Temple's bound for He₂H₆⁹⁺ as an evenly spaced chain

Nuclei 1–8, of charges 1, 2, 1, 1, 1, 1, 2, 1, are fixed on the z axis at 0, 0.6, 1.2, 1.8, 2.4, 3, 3.6 and 4.2. An electron in ℝ³, at distances r₁, …, r₈ from them, has H = −½Δ − 1/r₁ − 2/r₂ − 1/r₃ − 1/r₄ − 1/r₅ − 1/r₆ − 2/r₇ − 1/r₈ in atomic units. We enclose its ground energy E from a trial function's mean ⟨H⟩ and variance σ².

Bounds are rounded outwards (lower ones down, upper ones up), and gaps come from the printed numbers. Each basis's ⟨H⟩ and Eckart's numerator are rounded up, and ρ and Eckart's denominator down.

The point group D∞h makes the sites within {1,8}, {2,7}, {3,6} and {4,5} equivalent. The distances, which the sums use unrounded, are
site | to 1 | to 2 | to 3 | to 4 | to 5 | to 6 | to 7 | to 8 | others' charge/distance, summed | ⟨H⟩ in its 1s orbital
1 | 0 | 0.6 | 1.2 | 1.8 | 2.4 | 3 | 3.6 | 4.2 | 6.27 | −4.93
2 | 0.6 | 0 | 0.6 | 1.2 | 1.8 | 2.4 | 3 | 3.6 | 6.08 | −7.39
3 | 1.2 | 0.6 | 0 | 0.6 | 1.2 | 1.8 | 2.4 | 3 | 8.39 | −6.08
4 | 1.8 | 1.2 | 0.6 | 0 | 0.6 | 1.2 | 1.8 | 2.4 | 7.92 | −6.17

The ground state has no node, so the group leaves it unchanged, and all trial functions below are invariant too. If ρ is at most the next level of that symmetry, then ⟨(H−E)(H−ρ)⟩ ≥ 0, so E ≥ ⟨H⟩ − σ²/(ρ − ⟨H⟩) once ⟨H⟩ < ρ. Birman–Schwinger with N Sturmian shells on each of the 8 sites and a bounded tail certifies these floors under the first three such levels:
N | lowest | second | third | time
2 | −11.9 | −9.78 | −8.49 | 20 ms
4 | −8.98 | −7.39 | −5.20 | 20 ms
6 | −8.36 | −6.89 | −4.36 | 30 ms
8 | −8.21 | −6.72 | −4.12 | 50 ms
12 | −8.16 | −6.64 | −4.03 | 0.1 s
20 | −8.137 | −6.616 | −4.010 | 0.9 s
So take ρ = −6.62.

As a first trial function u, add up
2e^(−5rᵢ²) for i = 1,8;
−e^(−0.6rᵢ²) + 10e^(−5rᵢ²) for i = 2,7;
5e^(−0.6rᵢ²) + 7e^(−5rᵢ²) for i = 3,6;
−e^(−0.6rᵢ²) + 6e^(−5rᵢ²) for i = 4,5.
With T = −½Δ and V = T − H, normalized u has ⟨T⟩ = 2.40, ⟨V⟩ = 10.34, ‖Tu‖² = 18.87, 2⟨Tu,Vu⟩ = 71.51 and ⟨V²⟩ = 122.33. So ⟨H⟩ is in [−7.95, −7.94] and σ² = ‖Hu‖² − ⟨H⟩² ≈ 18.87 − 71.51 + 122.33 − 63.06, from unrounded integrals, is at most 6.64, which gives E ≥ −7.95 − 6.64/1.32 ≥ −13.0.

Now give each site Gaussians with exponents 0.12×2.5ʲ, j = 0–31 for s, 1–10 for p, 1–6 for d and 2–4 for f, and keep their combinations of that symmetry; the interval integrals take 24 s. Temple uses the Ritz vector, and Lehmann's bound is Temple's maximized over the basis, which grows in j or in angular momentum, whichever gives the smaller σ². The split is the percentage of σ² within 0.05 of a site, from 0.05 to 0.5, and beyond 0.5 (uncertified).
basis | size | ⟨H⟩ | σ² ≤ | split | Temple | Lehmann | its gap/(−E)
s, j≤3 | 16 | −7.959 | 5.21 | 36/53/11 | −11.85 | −10.67 | 33%
s, j≤6 | 28 | −8.127 | 2.78 | 85/15/<1 | −9.98 | −9.08 | 12%
s, j≤10 | 44 | −8.131 | 0.564 | 91/8/1 | −8.51 | −8.34 | 2.6%
s, j≤15 | 64 | −8.1310 | 0.101 | 55/42/3 | −8.198 | −8.180 | 0.60%
s, j≤20 | 84 | −8.1310 | 0.0540 | 15/79/6 | −8.167 | −8.160 | 0.36%
sp, j≤20 | 124 | −8.13218 | 0.0182 | 39/58/3 | −8.1443 | −8.1407 | 0.10%
spd, j≤20 | 148 | −8.13234 | 0.00554 | 99/1/<1 | −8.1361 | −8.1355 | 0.039%
spd, j≤25 | 168 | −8.132349 | 0.000620 | 90/6/4 | −8.13276 | −8.13275 | 0.0049%
spd, j≤31 | 192 | −8.1323497 | 0.000107 | 41/37/22 | −8.132421 | −8.132413 | 0.00078%
spdf, j≤31 | 204 | −8.1323498 | 0.000105 | 41/37/22 | −8.132420 | −8.132412 | 0.00076%
In the last row Temple's bound is 0.000105/1.51 ≈ 7.0×10⁻⁵ under ⟨H⟩, and beats the Sturmian floor −8.137.

Raising the top exponent from 1.1×10⁷ to 1.1×10⁹ divides σ² by 8.9 and lifts Temple's bound by 0.0033, while the unrounded ⟨H⟩ moves by less than 10⁻⁹. A missing cusp costs variance in proportion to (charge × ψ)² at the site. The best ψ has |ψ| = 0.28 at {1,8}, |ψ| = 0.99 at {2,7}, |ψ| = 0.76 at {3,6} and |ψ| = 0.66 at {4,5}, which, counting every site, predicts shares of 2%, 78%, 11% and 9% (rounded to total 100%); within 0.05 of the sites, the row spd, j≤20 has 2%, 78%, 12% and 8% (rounded to total 100%). In the row s, j≤6, Lehmann's vector cuts Temple's error, measured from −8.1323498, 1.9-fold although only 73% of it is the wanted state; 27% is the last row's second Ritz state, at −6.61.

Leaving out some of the 204 functions moves the two unrounded bounds as follows:
left out | ⟨H⟩ rises by | Lehmann falls by
j>10 | 1.7×10⁻⁵ | 0.17
exponents up to 0.3 | 6.9×10⁻⁶ | 5.7×10⁻⁵
p | 0.00022 | 0.0065
d | 0.00015 | 0.0053
f | 2.7×10⁻⁸ | 1.2×10⁻⁶
those on {1,8} | 0.00078 | 0.0032
those on {2,7} | 0.028 | 0.018
those on {3,6} | 0.0054 | 0.40
those on {4,5} | 0.0062 | 0.0076

The second level's floor from N = 2, −9.78, is under E itself and can't serve as ρ. With ρ = −7.39 from N = 4, Temple's last gap would be 0.00014 in place of 7.0×10⁻⁵. Ignoring symmetry, ρ couldn't exceed the first excited level, about −7.812 (uncertified), which would widen the gap at least 4.7-fold. Lehmann's method with two levels under ρ = −4.01 gives E ≥ −8.132373. Its floor for the second level of this symmetry, with the second Ritz value, puts that level in [−6.610143, −6.610102], which is [1.522206, 1.522271] above E. By Eckart's inequality, at most (⟨H⟩ − E)/(ρ − E) ≤ 2.4×10⁻⁵/1.51 ≤ 1.6×10⁻⁵ of the last Ritz vector's squared norm lies outside the true state. Altogether −8.132373 ≤ E ≤ −8.1323498.